Temple and Schur bounds for Ni₄ as a centred triangle

All 4 sites are Ni²⁺ (s = 1). H = Σ J Sᵢ·Sⱼ over 6 bonds (model values, cm⁻¹):
J = 10 on 2–3, 2–4
J = 9 on 3–4
J = −9 on 1–4
J = −8 on 1–2, 1–3
Bound E(S), the lowest energy of total spin S, and find the ground state's spin.

Bounds are rounded outwards (lower ones down, upper ones up), and the squared elements w and the terms of Schur's sum are rounded up. Errors and differences come from the printed numbers.

With S(…) summing spins, H is H₀ = 9 S₃·S₄ + 10 S₂·S(3,4) − 8 S₁·S(2,3,4) plus V = −S₁·S₄. If S(3,4) and S(2,3,4) have spins a and b, H₀ has Kambe's levels ε = −0.5 a(a+1) + 9 b(b+1) − 4 S(S+1) − 20. Also −S₁·S₄ ≥ −1×1 = −1.

By Weyl, a sector's nth level is at least its nth ε − 1; ρ is this bound for n = 2. Its first Kambe state has ⟨H⟩ = η ≥ E, where each bond of V adds J × projection factors × the dot product of the groups it joins. V's squared elements w to other states follow from 6j symbols, and only nonzero ones are listed. Temple gives E ≥ η − Σw/(ρ − η) if η < ρ. The Schur complement gives E ≥ L if L < ρ and Σ w/(ε − 1 − L) ≤ η − L.

S = 2, 6 multiplets: (a, b) = (2, 1) at ε = −29, (1, 1) at −27, (0, 1) at −26, (2, 2) at 7, …
  η = −29 − 1×(3/4) = −29.75, and ρ = −28.
  To (1, 1) at −27: w < 0.10417
  To (2, 2) at 7: w = 27/80 = 0.3375
  To (1, 2) at 9: w = 1/80 = 0.0125
  Temple: E ≥ −29.75 − 0.45417/1.75 ≥ −30.0096, worse than Weyl's −30.
  Schur: L = −29.8171 works, as 0.10417/1.8171 + 0.3375/35.8171 + 0.0125/37.8171 ≤ 0.057328 + 0.009423 + 0.000331 = 0.067082 ≤ 0.0671.

S = 1, 6 multiplets: (a, b) = (1, 0) at ε = −29, (2, 1) at −13, (1, 1) at −11, (0, 1) at −10, …
  η = −29 + 0 = −29, and ρ = −14.
  To (2, 1) at −13: w < 0.5556
  To (1, 1) at −11: w < 0.3334
  To (0, 1) at −10: w < 0.4445
  Temple: E ≥ −29 − 1.3335/15 ≥ −29.0889.
  Schur: L = −29.081 works, as 0.5556/15.081 + 0.3334/17.081 + 0.4445/18.081 ≤ 0.03685 + 0.01952 + 0.02459 = 0.08096 ≤ 0.081.

Diagonalization certifies −29.799165 ≤ E(2) ≤ −29.799164. Errors from that upper end, relative to η − E ≈ −29.75 + 29.799164 = 0.049164, with Schur and Ritz keeping the lowest Kambe states exactly:
  Weyl: ≥ −30 (409%)
  Temple: ≥ −30.0096 (428%)
  1 state: ≥ −29.8171 (36%), ≤ −29.75 (100%)
  2 states: ≥ −29.80011 (1.9%), ≤ −29.7909 (17%)
  3 states: ≥ −29.79945 (0.58%), ≤ −29.7924 (14%)
  5 states: ≥ −29.799165 (<0.01%), ≤ −29.799164 (<0.01%)
Second-order perturbation theory, −29.75 − 0.10417/2 − 0.3375/36 − 0.0125/38 ≈ −29.8118, is too low by 26% of η − E.

For other spins Weyl gives E(3) ≥ −18 from (2, 2), E(0) ≥ −6 from (2, 1), E(4) ≥ 4 from (2, 3). So S = 2 is lowest, by between −29.081 + 29.799164 = 0.718164 and −29 + 29.799165 = 0.799165 cm⁻¹.